Zero-point energy of ¹³³Cs³¹P from local energies

The ³Σ⁻ state of ¹³³Cs³¹P, not rotating and with electron spin ignored, is modelled in cm⁻¹ on the whole line by

H = −0.6314 d²/dx² + V, V = 10390y² + 100y³ + 1000y⁴, y = 1 − e⁻ˣ < 1.

Here x = 0.97(r − 3.322) for a bond length r in Å, and the reduced mass 25.12 u gives the kinetic coefficient K = 0.6314. V was fitted to CCSD(T)/def2-TZVPP energies from 3.00 to 3.83 Å (rms error 0.6 cm⁻¹ about its unrounded minimum) and made to keep a single well outside that range; the rounded numbers define H.

Enclose the lowest eigenvalue E₀, and test the spectroscopic formulas for ¹³³Cs³¹P against it. All claims are about this model, not about experiment.

Bounds, including any figure marked "at least", are rounded outwards (lower ones down, upper ones up). Slacks and percentages come from the printed numbers.

Expanding, V = 10390(x² − 0.9904x³ + 0.6651x⁴ + …). Perturbation theory then gives levels Y₀₀ + ωₑ(v + ½) − ωₑxₑ(v + ½)², with ωₑ = 2√(0.6314·10390) = 161.990691, ωₑxₑ = 0.531239 and Dunham's constant Y₀₀ = 0.022016.

A Morse curve D(y − η)² has levels (2v + 1)√(KD)(1 − η) − K(v + ½)². With D = 10395.7 and η = −2×10⁻⁵, V minus that curve is about −4.158×10⁻⁶ − 0.4158y − 5.7y² + 100y³ + 1000y⁴, which is at least −0.018 (lowest at y = 0.044). So

E₀ ≥ √(0.6314·10395.7)·1.00002 − 0.6314/4 − 0.018 ≥ 80.843.

For A = d/dx + W(y), H = K A†A + U with U = V − KW² + K(1 − y)dW/dy, so E₀ ≥ min U. A linear W repeats the Morse comparison. A term wy² in W would cancel the 100y³ at w ≈ 0.617, and keeps U bounded below for |w| < √(1000/0.6314) = 39.8. Take

W = −0.4952 + 128.32y + 0.61y²,
U ≈ 80.8664 − 0.007496y − 7.035y² + 1.154y³ + 999.8y⁴.

U has minima 80.8542 at y = −0.059 and 80.8538 at y = 0.059, so E₀ ≥ 80.853. That removes 24% of the Morse bound's slack. It is still 0.031 under the best upper bound below, 80.8843803. In an uncertified grid solution the discarded K⟨A†A⟩ accounts for 3.4×10⁻⁵ cm⁻¹, and the rest is the mean of U above the bound.

From above, take φ = exp(−127.9x − 128.4e⁻ˣ). Integrating by parts, 256.8⟨yⁿ⁺¹⟩ = (1 − n)⟨yⁿ⟩ + n⟨yⁿ⁻¹⟩, so ⟨y⟩ = 0.003894, ⟨y²⟩ = 0.00389408100, ⟨y³⟩ = 1.5164×10⁻⁵ and ⟨y⁴⟩ = 4.53735×10⁻⁵. The kinetic energy is 0.6314·127.9/2, and

E₀ ≤ ⟨H⟩ ≈ 40.3780300 + 40.4595016 + 0.0015164 + 0.0453735, at most 80.884422.

The local energy Hφ/φ ≈ 80.914 − 19.61y² + 100y³ + 1000y⁴ has variance σ² = 0.011723. Also V ≥ 10400y² − 0.2, which puts E₁ above 241.4. Temple's inequality, E₀ ≥ ⟨H⟩ − σ²/(E₁ − ⟨H⟩), then lowers ⟨H⟩ by 0.011723/(241.4 − 80.884422) ≈ 0.0000730, to E₀ ≥ 80.884348.

Now multiply φ by a polynomial F(y). Any positive ψ gives Barta's bound E₀ ≥ min Hψ/ψ, which is the factorization with W = −ψ′/ψ; a linear program chooses F for it. Temple's bound uses the F of lowest energy (Ritz's). Each slack is the distance below 80.8843803, relative to the anharmonic shift |E₀ − ωₑ/2| = 0.111.

degree ≤ | Barta | slack | Temple | slack | Ritz (upper) | time
0 | 80.63 | 229% | 80.884348 | 0.029% | 80.884422 | 100 ms
2 | 80.846 | 35% | 80.884347 | 0.030% | 80.884394 | 500 ms
4 | 80.851 | 30% | 80.8843796 | 0.00063% | 80.8843804 | 500 ms
6 | 80.8833 | 0.97% | 80.8843802 | 9.0×10⁻⁵% | 80.8843803 | 700 ms
8 | 80.884354 | 0.024% | 80.8843802 | 9.0×10⁻⁵% | 80.8843803 | 2.5 s

Barta's certificate for degree ≤ 6 is F = 1 − 0.004414y + 0.0242y² − 0.175y³ − 1.685y⁴ − 1.12y⁵ + 1.97y⁶. Its local energy dips to 80.88335 at y = −0.123, 80.88331 at y = −0.010 and 80.88331 at y = 0.096, while φ has an rms width of 0.062 in y. Sturm's theorem shows that neither F nor (H − 80.8833)(Fφ)/φ has a root with y ≤ 1.

Barta's bound passes Temple's for φ alone at degree 8. For ¹³³Cs³¹P the best enclosure is 80.8843802 ≤ E₀ ≤ 80.8843803 cm⁻¹. Hence ωₑ/2 = 80.995 is too high by at least 0.11, ωₑ/2 − ωₑxₑ/4 = 80.8625 is too low by at least 0.021 and ωₑ/2 − ωₑxₑ/4 + Y₀₀ = 80.884552 is too high by at least 0.00017.

Gaps and ratios use the printed bounds unless stated. Intermediate decimals and uncertified values are each rounded from full precision. The final lower bound is the table's at degree 6, and the worked certificates are lower rungs.